A correlation in the Ising antiferromagnet in a field on a two-dimensional net with coordination 5

The infinite net has sites A, B, C and D in each cell (x,y). The bonds are A–B, A–C, A–C(0,−1), A–D, A–D(0,−1), B–C(1,0), B–C(1,−1), B–D, B–D(0,−1), C–D and their translates, where a bare letter means cell 0. Each site has a spin + or −, and δᵢⱼ is 1 for equal spins and 0 otherwise, while uᵢ is 1 for + and 0 for −. The Boltzmann weight has a factor (2/3)^δᵢⱼ for each bond and 5^uᵢ for each site. Up to a shift of the energy's zero, that is H = −ΣJσᵢσⱼ − hΣσᵢ with βJ = −0.203 and βh = 0.805. Bound ⟨δᵢⱼ⟩ on sites B and C(0,−1), averaged over the lattice's symmetries, in any periodic Gibbs state.

Bounds are rounded outwards (lower ones down, upper ones up), and the gaps between them come from the printed numbers.

Averaging over lattice symmetries keeps a state Gibbs. In a Gibbs state any finite set of free sites has Boltzmann probabilities given its boundary (the Dobrushin–Lanford–Ruelle equations), but the boundary's distribution is unknown. So any quantity's average lies between its least and greatest conditional mean, and terms that average to zero by symmetry may be added to it first. The tables give these conditional means, with one boundary state for each distinct row of means, and in each ⟨X⟩ is the wanted average.

Let site 0 = A be free, with the boundary 1 = B, 2 = C, 3 = C(0,−1), 4 = D, 5 = D(0,−1). Take X = (δ₁₂ + δ₁₃)/2.
boundary | odds +:− | X
+++++ | 160:243 | 1
++−++ | 40:27 | 1/2
+−−++ | 10:3 | 0
X is least at +−−++, so ⟨X⟩ ≥ 0. X is greatest at +++++, so ⟨X⟩ ≤ 1.

Let sites 0 = A and 1 = B be free, with the boundary 2 = C, 3 = C(0,−1), 4 = D, 5 = D(0,−1), 6 = C(1,0), 7 = C(1,−1). Take X = (δ₁₂ + δ₁₃)/2, Y = u₁, V = (u₂ + u₃ + u₆ + u₇)/4 and W = (u₂ + u₃)/2. By symmetry ⟨Y⟩ = ⟨V⟩ and ⟨Y⟩ = ⟨W⟩.
boundary | odds ++:+−:−+:−− | X | Y | V | W | X − (7/8)(Y − V) + (13/11)(Y − W) | X − (2/5)(Y − V) + (3/7)(Y − W)
++++++ | 6400:9720:9720:6561 | 0.4975 | 0.4975 | 1 | 1 | 0.3433 | 0.483
+++++− | 1600:1080:2430:729 | 0.690 | 0.690 | 3/4 | 1 | 0.376 | 0.581
++++−− | 800:240:1215:162 | 0.8337 | 0.8337 | 1/2 | 1 | 0.345 | 0.629
+++−++ | 400:270:270:81 | 0.6562 | 0.6562 | 1 | 1 | 0.551 | 0.646
+++−+− | 200:60:135:18 | 335/413 | 335/413 | 3/4 | 1 | 0.534 | 0.706
+++−−− | 600:80:405:24 | 0.9062 | 0.9062 | 1/2 | 1 | 0.440 | 0.704
++−−++ | 50:15:15:2 | 65/82 | 65/82 | 1 | 1 | 0.729 | 0.787
++−−+− | 450:60:135:8 | 585/653 | 585/653 | 3/4 | 1 | 0.645 | 0.7929
++−−−− | 4050:240:1215:32 | 0.9509 | 0.9509 | 1/2 | 1 | 0.498 | 0.749
+−++++ | 1600:2430:1080:729 | 1/2 | 0.459 | 3/4 | 1/2 | 0.706 | 0.599
+−+++− | 400:270:270:81 | 1/2 | 0.656 | 1/2 | 1/2 | 0.548 | 0.504
+−++−− | 200:60:135:18 | 1/2 | 335/413 | 1/4 | 1/2 | 0.377 | 0.409
+−+−++ | 200:135:60:18 | 1/2 | 260/413 | 3/4 | 1/2 | 0.758 | 0.604
+−+−+− | 50:15:15:2 | 1/2 | 65/82 | 1/2 | 1/2 | 0.590 | 0.508
+−+−−− | 450:60:135:8 | 1/2 | 585/653 | 1/4 | 1/2 | 0.403 | 0.411
+−−−++ | 450:135:60:8 | 1/2 | 510/653 | 3/4 | 1/2 | 0.805 | 0.608
+−−−+− | 2025:270:270:16 | 1/2 | 0.889 | 1/2 | 1/2 | 0.619 | 0.511
+−−−−− | 18225:1080:2430:64 | 1/2 | 0.948 | 1/4 | 1/2 | 0.419 | 0.413
−−++++ | 800:1215:240:162 | 0.570 | 0.430 | 1/2 | 0 | 1.139 | 0.782
−−+++− | 200:135:60:18 | 153/413 | 260/413 | 1/4 | 0 | 0.782 | 0.488
−−++−− | 50:15:15:2 | 17/82 | 65/82 | 0 | 0 | 0.451 | 0.230
−−+−++ | 600:405:80:24 | 0.3868 | 0.6132 | 1/2 | 0 | 1.012 | 0.604
−−+−+− | 450:135:60:8 | 143/653 | 510/653 | 1/4 | 0 | 0.677 | 0.341
−−+−−− | 2025:270:270:16 | 0.111 | 0.889 | 0 | 0 | 0.384 | 0.136
−−−−++ | 4050:1215:240:32 | 0.225 | 0.775 | 1/2 | 0 | 0.900 | 0.447
−−−−+− | 18225:2430:1080:64 | 0.1144 | 0.8856 | 1/4 | 0 | 0.605 | 0.240
−−−−−− | 164025:9720:9720:256 | 0.054 | 0.946 | 0 | 0 | 0.344 | 0.081
X − (7/8)(Y − V) + (13/11)(Y − W) is least at ++++++, so ⟨X⟩ ≥ 0.3433. X − (2/5)(Y − V) + (3/7)(Y − W) is greatest at ++−−+−, so ⟨X⟩ ≤ 0.7929.

Using every such identity gives a linear program for the boundary states' probabilities. Each row below adds one set of free sites, which replaces any that it contains. Gaps are relative to |⟨δᵢⱼ⟩ − 1/2|, the distance from random states, which is 0.0855 at the last row's midpoint.
region added | unknowns | ⟨δᵢⱼ⟩ ≥ | ⟨δᵢⱼ⟩ ≤ | gap | time
each single site | 40 | 0.353 | 0.925 | 669% | <0.01 s
A, B | 36 | 0.453 | 0.684 | 270% | <0.01 s
D(0,−1), A | 72 | 0.485 | 0.663 | 208% | 0.01 s
C(0,−1), A | 200 | 0.500 | 0.650 | 175% | 0.04 s
A, D, A(0,1) | 236 | 0.503 | 0.645 | 166% | 0.05 s
D(0,−1), A, B | 200 | 0.504 | 0.642 | 161% | 0.03 s
C(0,−1), D(0,−1), A, B | 208 | 0.555 | 0.614 | 69% | 0.03 s
A, B, D, A(0,1), B(0,1) | 280 | 0.559 | 0.609 | 58% | 0.07 s
A, B, C, D, A(0,1), B(0,1) | 272 | 0.561 | 0.607 | 54% | 0.1 s
C(0,−1), A, B, C, D, A(0,1), B(0,1) | 1,024 | 0.569 | 0.602 | 39% | 6 s

In row 8, the range is [0.490, 0.855] from one region and its own symmetries alone, [0.519, 0.638] with identities between single sites and [0.558, 0.610] with those between pairs. With the weight (2/3)^(δᵢⱼ) changed to w^(δᵢⱼ), row 8 gives [0.326, 0.889] at w = 1/3, [0.491, 0.692] at w = 1/2, [0.613, 0.623] at w = 4/5 and [0.649, 0.653] at w = 7/8.